Bose–Hubbard model on the body-centred cubic lattice at fixed chemical potential: moment bootstrap

Each site of the infinite body-centred cubic lattice holds any number of bosons, n = b†b. A site has 8 neighbours.
H = −Σ_⟨ij⟩ (b_i†b_j + h.c.) + 15 Σ n_i(n_i − 1) − 11 Σ n_i.
Bound e, the lowest energy per site over all particle numbers.

Bounds and proved ranges are rounded outwards (lower ends down, upper ends up). Gaps come from the rounded bounds.

For a first lower bound, dropping (b_i − b_j)†(b_i − b_j) ≥ 0 from every bond leaves 15n(n − 1) − 19n on each site. For n = 0, 1, 2, … this convex function starts 0, −19, −8, 33, so e ≥ −19.

Trial states give the upper bounds −11.85 from a mean-field product with ⟨n⟩ = 1.00 and |⟨b⟩| = 0.71; −11.90 from a product of clusters of 4 sites.

The bootstrap works with the moments of a large periodic lattice's ground state, which stays a ground state when averaged over the space group, complex conjugation and the global phase. Let 1 be a neighbour of site 0, and average over the choices. Then
e = −11⟨n⟩ + 15⟨b†²b²⟩ − 8⟨b₀†b₁⟩.
Minimizing this under constraints that the ground state obeys gives a lower bound. For any operators O, the matrix ⟨O†O′⟩ is positive (positivity), and ⟨[H, O]⟩ = 0 (stationarity). As no O can lower the energy, the matrix G(O, O′) = ½⟨O†[H, O′] + O′†[H, O]⟩ is positive too (stability). For example,
G(b, b) = 11⟨n⟩ − 30⟨b†²b²⟩ + 8⟨b₀†b₁⟩
G(b†, b†) = −11 + 49⟨n⟩ + 30⟨b†²b²⟩ − 8⟨b₀†b₁⟩
G(n, n) = 8⟨b₀†b₁⟩
G(b², b²) = −8⟨b†²b²⟩ − 60⟨b†³b³⟩ + 16⟨b₀†²b₀b₁⟩
G(b†b², b†b²) = −19⟨b†²b²⟩ − 79⟨b†³b³⟩ − 30⟨b†⁴b⁴⟩ + 16⟨b₀†²b₀b₁⟩ + 8⟨b₀†³b₀²b₁⟩
G(b†², b†²) = 16 + 392⟨n⟩ + 368⟨b†²b²⟩ + 60⟨b†³b³⟩ − 32⟨b₀†b₁⟩ − 16⟨b₀†²b₀b₁⟩
G(b, b†b²) = −19⟨b†²b²⟩ − 30⟨b†³b³⟩ + 8⟨b₀†²b₀b₁⟩

The first rung is positivity for the operators 1, b₀², b₀³, and b, b† and n on site 0 and its 8 neighbours. Later rungs add stationarity and stability, which grow with the moments in use, and these groups of operators with their adjoints (not counting any that the first rung has):
hops (16 operators): b_i†b_j, n_j on bonds at site 0
cubics (82 operators): b_i, n_i b_i, n_i b_j, b_i†b_j² on the hops' bonds
pairs (33 operators): b_i², b_i b_j there
quartics (49 operators): b_i†²b_i², b_i†²b_i b_j, n_i n_j there
integers: ⟨O†(n₀ − m)(n₀ − m − 1)O′⟩ is positive, for m = 0…3 and O of degree 2 or less
Each dual certificate is checked in interval arithmetic. Its residual is controlled by a priori bounds ⟨b†ᵏbᵏ⟩ ≤ 1.7, 1.1, 0.45, 0.29, … for k = 1, 2, …, which follow from G(bᵏ, bᵏ) ≥ 0.

Each row keeps the earlier constraints. Where there was a choice, the first column shows the gap that each candidate would leave, and the best was taken. Gaps to −11.90 are relative to the size of the best trial state's hopping energy, which is 4.01.
gap if added | added | moments | largest matrix | e ≥ | gap | seconds (other candidates excluded)
– | first rung | 11 | 10 | −19.27 | 184% | 0.03
– | stationarity and stability | 18 | 10 | −19.27 | 184% | 0.03
hops 39%, cubics 44%, pairs 184%, quartics 136%, integers 177% | hops | 87 | 26 | −13.46 | 39% | 0.07
cubics 26%, pairs 36%, quartics 23%, integers 39%* | quartics | 215 | 75 | −12.81 | 23% | 0.3
cubics 18%, pairs 22%, integers 20% | cubics | 611 | 75 | −12.61 | 18% | 2
pairs 18%, integers 17% | integers | 611 | 75 | −12.60 | 17% | 2
– | pairs | 611 | 75 | −12.60 | 17% | 3
The last rung has 36 stationarity equations. Its gap is 36% without stability, 26%* without quartics, 24% without hops, 19% without cubics, 18% without integers and still 17% without pairs or without stationarity. An asterisk means that the solver stalled short of the optimum, and the entry is the best that was certified with those constraints or some of them.

Some optimal moments of the first and last rungs follow. They are uncertified, and quantities at an optimum use their unrounded values. Extremizing a moment on the last rung, with the energy held below the best trial state's, proves a range for it. A dash marks a first-rung moment that isn't in e.
moment | first rung | last rung | proved range
⟨n⟩ | 1.13 | 0.99 | 0.90 to 1.09
⟨b†²b²⟩ | 0.15 | 0.17 | 0.05 to 0.30
⟨b₀†b₁⟩ | 1.13 | 0.54 | 0.22 to 0.66
⟨n₀n₁⟩ | – | 0.95 | 0.77 to 1.16
⟨b†³b³⟩ | – | 0.009 | −0.001 to 0.020
At the last optimum, G(b, b†b²)² ≤ G(b, b) G(b†b², b†b²) reads 1.05² ≤ 10.0 × 1.22. The bounds leave open whether the density is exactly 1. In all, −12.60 ≤ e ≤ −11.90. Fitted to the last rung's moments, the operator A ≈ b₀ + 3.26n₀b₀ − 0.18 Σ_j b_j + 0.017n₀ Σ_j b_j − 0.32 Σ_j n_j b_j has ⟨A†A⟩ = 0.00011 before rounding, against 0.99 for its first term alone, so its square is a nearly tight constraint.

With stationarity, stability, hops, quartics and cubics added, at other chemical potentials:
coefficient of Σ n | e ≥ | trial state's e | ⟨n⟩
4 | −0.93 | −0.72 | 0.22 to 0.51
−7/2 | −5.78 | −5.11 | 0.65 to 0.97
−37/2 | −20.82 | −20.14 | 1.04 to 1.40
−26 | −31.14 | −30.22 | 1.30 to 1.70